Which excitation classes a density-matrix bound needs: PCl₂⁺, (8e, 7o)

The model geometry is C2v, with these bond lengths in Å: each P–Cl 1.96. Angle: Cl1–P–Cl2 106°. H is the Coulomb Hamiltonian of 8 electrons in the 7 natural orbitals of a ¹A₁ CASSCF/cc-pVDZ solution, with 20 inner orbitals (10 a₁, 1 a₂, 2 b₁, 7 b₂) kept full. This finite model is defined by its integrals in double precision, and its lower bounds say nothing about the continuum.

Orbitals (C2v labels; main atomic weights):
1 (a₂): nonbonding π; Cl 3p 99%
2 (b₁): π(P–Cl); Cl 3p 73%, P 3p 26%
3 (a₁): σ(P–Cl); Cl 3p 60%, P 3p 34%
4 (b₂): σ(P–Cl); Cl 3p 73%, P 3p 23%
5 (b₁): π*(P–Cl); P 3p 66%, Cl 3p 25%
6 (a₁): σ*(P–Cl); P 3p 38%, Cl 3p 36%, non-valence 10%
7 (b₂): σ*(P–Cl); P 3p 45%, Cl 3p 26%, non-valence 23%

The determinant Φ with occupations |2222000⟩ lies at −1259.4450 hartree. E is H's lowest singlet eigenvalue, in millihartree (mEh) from there, and −E will be called the correlation energy. If operators are sorted by whether each index is filled or empty in Φ, which classes tighten the lower bound?

Energy bounds are rounded outwards (lower ones down, upper ones up). The gaps and percentages that follow come from the printed numbers.

⟨H⟩ is linear in the one- and two-electron density matrices (the moments), so its minimum under conditions that every state obeys is a lower bound, here certified in interval arithmetic. The minimizing moments are called the optimum. With annihilators a, occupations n = a†a and their total N, ⟨B†B⟩ ≥ 0 for any linear combination B of monomials aa (D), a†a† (Q) or a†a (G). For aaa (T1) or a†aa (T2), the three-electron terms cancel in ⟨B†B + BB†⟩ ≥ 0. The moments are spin-invariant, and obey the sum rules ⟨X(N − 8)⟩ = ⟨XS_z⟩ = 0 for X = 1 or a†a.

Full CI (136 ¹A₁ functions) gives a state Ψ with the leading weights |2222000⟩ 0.951, |1221110⟩ 0.0068, |2112110⟩ 0.0066, |2211011⟩ 0.0066, |2121101⟩ 0.0054, |0222200⟩ 0.0046 and occupations 1.978, 1.977, 1.972, 1.972, 0.044, 0.034, 0.023. Ψ proves E ≤ −59.743 and is numerically exact, so a lower bound's gap to that is its own slack. DQG gives E ≥ −63.91 in 0.08 s, a gap of 4.167 mEh, or 7.0% of the correlation energy.

Write o for an annihilator on the filled orbitals 1, 2, 3 and 4, and v for one on the empty 5, 6 and 7. The column Φ has ⟨B†B⟩, or ⟨B†B + BB†⟩, in Φ for a monomial B on distinct spin orbitals. Moments are uncertified. Barring one class of monomials from the B of DQG gives:
class | monomials | Φ | E ≥ without it | factor on the gap
oo (D) | C(8,2) = 28 | 1 | −65.39 | ×1.36
ov (D) | 8×6 = 48 | 0 | −64.20 | ×1.07
vv (D) | C(6,2) = 15 | 0 | −65.44 | ×1.37
o†o† (Q) | C(8,2) = 28 | 0 | −69.45 | ×2.33
o†v† (Q) | 8×6 = 48 | 0 | −66.85 | ×1.71
v†v† (Q) | C(6,2) = 15 | 1 | −69.08 | ×2.24
o†o (G) | 8×8 = 64 | 0 | −93.1 | ×8.01
o†v (G) | 8×6 = 48 | 0 | −219.6 | ×38.4
v†o (G) | 6×8 = 48 | 1 | −211.0 | ×36.3
v†v (G) | 6×6 = 36 | 0 | −98.9 | ×9.40

Without vv, the optimum violates D, for example on orbitals 4 [σ(P–Cl)] and 7 [σ*(P–Cl)]. Take B₁ = a₄↓a₄↑ and B₂ = a₇↓a₇↑.
rounded mean of | Ψ | optimum
B₁†B₁ = n₄↑n₄↓ | 0.9760 | 0.9784
B₂†B₂ = n₇↑n₇↓ | 0.0032 | 0.0029
B₁†B₂ = a†₄↑a†₄↓a₇↓a₇↑ | −0.0467 | −0.0739
In the last column the cross term's size exceeds the Cauchy–Schwarz limit √(0.9784×0.0029) = 0.0533. For B = B₁ + 10B₂, ⟨B†B⟩ = 0.9784 + 100×0.0029 − 20×0.0739 = −0.2096, against 0.3620 in Ψ.

Without o†o†, the optimum violates Q, for example on orbitals 1 [nonbonding π], 2 [π(P–Cl)] and 5 [π*(P–Cl)]. Take B₁ = a†₅↑a†₅↓, B₂ = a†₁↑a†₁↓ and B₃ = a†₂↑a†₂↓.
rounded mean of | Ψ | optimum
B₁†B₁ = (1−n₅↑)(1−n₅↓) = 1 − n₅↑ − n₅↓ + n₅↑n₅↓ | 0.967 | 0.959
B₂†B₂ = (1−n₁↑)(1−n₁↓) = 1 − n₁↑ − n₁↓ + n₁↑n₁↓ | 0.005 | 0.010
B₃†B₃ = (1−n₂↑)(1−n₂↓) = 1 − n₂↑ − n₂↓ + n₂↑n₂↓ | 0.005 | 0.009
B₁†B₂ = a₅↓a₅↑a†₁↑a†₁↓ = a†₁↑a†₁↓a₅↓a₅↑ | −0.067 | −0.105
B₁†B₃ = a₅↓a₅↑a†₂↑a†₂↓ = a†₂↑a†₂↓a₅↓a₅↑ | −0.066 | −0.101
B₂†B₃ = a₁↓a₁↑a†₂↑a†₂↓ = a†₂↑a†₂↓a₁↓a₁↑ | 0.005 | −0.013
For B = B₁ + 3B₂ + 3B₃, the last column gives ⟨B†B⟩ = 0.959 + 9×0.010 + 9×0.009 − 6×0.105 − 6×0.101 − 18×0.013 = −0.340, against 0.349 in Ψ.

Without o†v, the optimum violates G, for example on orbitals 3, 4 [σ(P–Cl)] and 6, 7 [σ*(P–Cl)]. Take B₁ = a†₇↓a₄↓, B₂ = a†₆↓a₃↓ and B₃ = a†₃↑a₆↑.
rounded mean of | Ψ | optimum
B₁†B₁ = n₄↓(1−n₇↓) = n₄↓ − n₄↓n₇↓ | 0.982 | 0.932
B₂†B₂ = n₃↓(1−n₆↓) = n₃↓ − n₃↓n₆↓ | 0.979 | 0.922
B₃†B₃ = (1−n₃↑)n₆↑ = n₆↑ − n₃↑n₆↑ | 0.010 | 0.041
B₁†B₂ = a†₄↓a₇↓a†₆↓a₃↓ = −a†₄↓a†₆↓a₇↓a₃↓ | 0.008 | 0.003
B₁†B₃ = a†₄↓a₇↓a†₃↑a₆↑ = a†₃↑a†₄↓a₇↓a₆↑ | −0.045 | −0.205
B₂†B₃ = a†₃↓a₆↓a†₃↑a₆↑ = a†₃↑a†₃↓a₆↓a₆↑ | −0.063 | −0.208
For B = B₁ + B₂ + 4B₃, the last column gives ⟨B†B⟩ = 0.932 + 0.922 + 16×0.041 + 2×0.003 − 8×0.205 − 8×0.208 = −0.788, against 1.273 in Ψ.

Now add one three-index class to DQG. An eigenvalue is the least value of a condition's mean square over B with coefficients of norm 1, here at the DQG optimum (– if above −10⁻⁵).
class | monomials | Φ | eigenvalue | E ≥ | gap closed
ooo (T1) | C(8,3) = 56 | 1 | – | −63.91 | 0%
oov (T1) | C(8,2)×6 = 168 | 0 | −0.0030 | −62.63 | 31%
ovv (T1) | 8×C(6,2) = 120 | 0 | −0.0031 | −63.04 | 21%
vvv (T1) | C(6,3) = 20 | 1 | – | −63.91 | 0%
o†oo (T2) | 8×C(8,2) = 224 | 0 | – | −63.91 | 0%
o†ov (T2) | 8×8×6 = 384 | 0 | −0.0023 | −62.51 | 34%
o†vv (T2) | 8×C(6,2) = 120 | 1 | – | −63.91 | 0%
v†oo (T2) | 6×C(8,2) = 168 | 1 | – | −63.91 | 0%
v†ov (T2) | 6×8×6 = 288 | 0 | −0.0022 | −62.93 | 24%
v†vv (T2) | 6×C(6,2) = 90 | 0 | – | −63.91 | 0%

Within o†ov, the DQG optimum violates T2, for example on orbitals 3, 4 [σ(P–Cl)] and 6, 7 [σ*(P–Cl)]. Take B₁ = a†₄↓a₇↑a₃↑ and B₂ = a†₄↓a₆↑a₄↑ (braces are anticommutators).
rounded mean of | Ψ | DQG
{B₁†, B₁} = n₃↑(1−n₄↓)n₇↑ + (1−n₃↑)n₄↓(1−n₇↑) = n₄↓ − n₃↑n₄↓ + n₃↑n₇↑ − n₄↓n₇↑ | 0.0100 | 0.0149
{B₂†, B₂} = n₄↑(1−n₄↓)n₆↑ + (1−n₄↑)n₄↓(1−n₆↑) | 0.0070 | 0.0031
{B₁†, B₂} = [(1−n₄↓) + n₄↓]a†₃↑a†₇↑a₆↑a₄↑ = a†₃↑a†₇↑a₆↑a₄↑ | −0.0080 | −0.0083
In the last column the cross term's size exceeds the Cauchy–Schwarz limit √(0.0149×0.0031) = 0.0068. For B = B₁ + 2B₂, ⟨B†B + BB†⟩ = 0.0149 + 4×0.0031 − 4×0.0083 = −0.0059, against 0.0060 in Ψ. Alone, this 2×2 block gives E ≥ −63.84, closing 1.7% of the gap.

Two classes in the same B also bring their cross terms. The best six of the 21 pairs within T1 or T2:
pair | their separate shares | E ≥ | gap closed
o†ov with v†vv | 34% and 0% | −61.486 | 58%
o†oo with v†ov | 0% and 24% | −61.552 | 57%
o†ov with v†ov | 34% and 24% | −61.94 | 47%
o†ov with v†oo | 34% and 0% | −62.04 | 45%
oov with ovv | 31% and 21% | −62.05 | 45%
ooo with ovv | 0% and 21% | −62.33 | 38%

Across o†ov and v†vv, the DQG optimum violates T2, for example on orbitals 1 [nonbonding π], 2 [π(P–Cl)], 4 [σ(P–Cl)], 5 [π*(P–Cl)] and 6, 7 [σ*(P–Cl)]. Take B₁ = a†₅↓a₇↑a₆↑, B₂ = a†₂↓a₆↑a₄↑ and B₃ = a†₁↓a₇↑a₄↑.
rounded mean of | Ψ | DQG
{B₁†, B₁} = (1−n₅↓)n₆↑n₇↑ + n₅↓(1−n₆↑)(1−n₇↑) = n₅↓ − n₅↓n₆↑ − n₅↓n₇↑ + n₆↑n₇↑ | 0.0146 | 0.0159
{B₂†, B₂} = (1−n₂↓)n₄↑n₆↑ + n₂↓(1−n₄↑)(1−n₆↑) | 0.0078 | 0.0068
{B₃†, B₃} = (1−n₁↓)n₄↑n₇↑ + n₁↓(1−n₄↑)(1−n₇↑) | 0.0060 | 0.0038
{B₁†, B₂} = −[n₆↑ + (1−n₆↑)]a†₂↓a†₇↑a₅↓a₄↑ = −a†₂↓a†₇↑a₅↓a₄↑ | −0.0058 | −0.0064
{B₁†, B₃} = [n₇↑ + (1−n₇↑)]a†₁↓a†₆↑a₅↓a₄↑ = a†₁↓a†₆↑a₅↓a₄↑ | −0.0052 | −0.0059
{B₂†, B₃} = −[n₄↑ + (1−n₄↑)]a†₁↓a†₆↑a₇↑a₂↓ = −a†₁↓a†₆↑a₇↑a₂↓ | −0.0017 | −0.0021
For B = B₁ + B₂ + 2B₃, the last column gives ⟨B†B + BB†⟩ = 0.0159 + 0.0068 + 4×0.0038 − 2×0.0064 − 4×0.0059 − 4×0.0021 = −0.0069, against 0.0072 in Ψ. Alone, this 3×3 block gives E ≥ −63.80, closing 2.6% of the gap.

Across o†oo and v†ov, the DQG optimum violates T2, for example on orbitals 1 [nonbonding π], 2 [π(P–Cl)], 3, 4 [σ(P–Cl)], 5 [π*(P–Cl)] and 7 [σ*(P–Cl)]. Take B₁ = a†₂↓a₄↓a₄↑, B₂ = a†₁↓a₄↓a₃↑ and B₃ = a†₅↓a₇↑a₄↓.
rounded mean of | Ψ | DQG
{B₁†, B₁} = (1−n₂↓)n₄↑n₄↓ + n₂↓(1−n₄↑)(1−n₄↓) = n₂↓ − n₂↓n₄↑ − n₂↓n₄↓ + n₄↑n₄↓ | 0.0124 | 0.0153
{B₂†, B₂} = (1−n₁↓)n₃↑n₄↓ + n₁↓(1−n₃↑)(1−n₄↓) | 0.0113 | 0.0121
{B₃†, B₃} = n₄↓(1−n₅↓)n₇↑ + (1−n₄↓)n₅↓(1−n₇↑) | 0.0082 | 0.0043
{B₁†, B₂} = −[n₄↓ + (1−n₄↓)]a†₁↓a†₄↑a₃↑a₂↓ = −a†₁↓a†₄↑a₃↑a₂↓ | 0.0020 | 0.0017
{B₁†, B₃} = −[n₄↓ + (1−n₄↓)]a†₄↑a†₅↓a₇↑a₂↓ = −a†₄↑a†₅↓a₇↑a₂↓ | −0.0058 | −0.0064
{B₂†, B₃} = −[n₄↓ + (1−n₄↓)]a†₃↑a†₅↓a₇↑a₁↓ = −a†₃↑a†₅↓a₇↑a₁↓ | 0.0037 | 0.0049
For B = B₁ − B₂ + 2B₃, the last column gives ⟨B†B + BB†⟩ = 0.0153 + 0.0121 + 4×0.0043 − 2×0.0017 − 4×0.0064 − 4×0.0049 = −0.0040, against 0.0145 in Ψ. Alone, this 3×3 block gains next to nothing.

From the best pair, classes are added according to the eigenvalue that they expose at the last optimum.
added | eigenvalue | spin-adapted operators | E ≥ | gap over −E | DQG gap closed | seconds
o†ov, v†vv | −0.0047 | 180 | −61.486 | 2.9% | 58% | 0.2
v†oo | −0.0011 | 246 | −61.169 | 2.4% | 66% | 0.2
v†ov | −0.00099 | 354 | −60.759 | 1.7% | 76% | 0.4
o†oo | −0.00033 | 442 | −60.185 | 0.74% | 89% | 0.6
o†vv | −0.00008 | 490 | −59.990 | 0.41% | 94% | 0.7
ooo, oov, ovv, vvv | not calculated | 637 | −59.990 | 0.41% | 94% | 0.9

With 28% of the operators, o†ov and v†vv bring 62% of what all of T1 and T2 bring.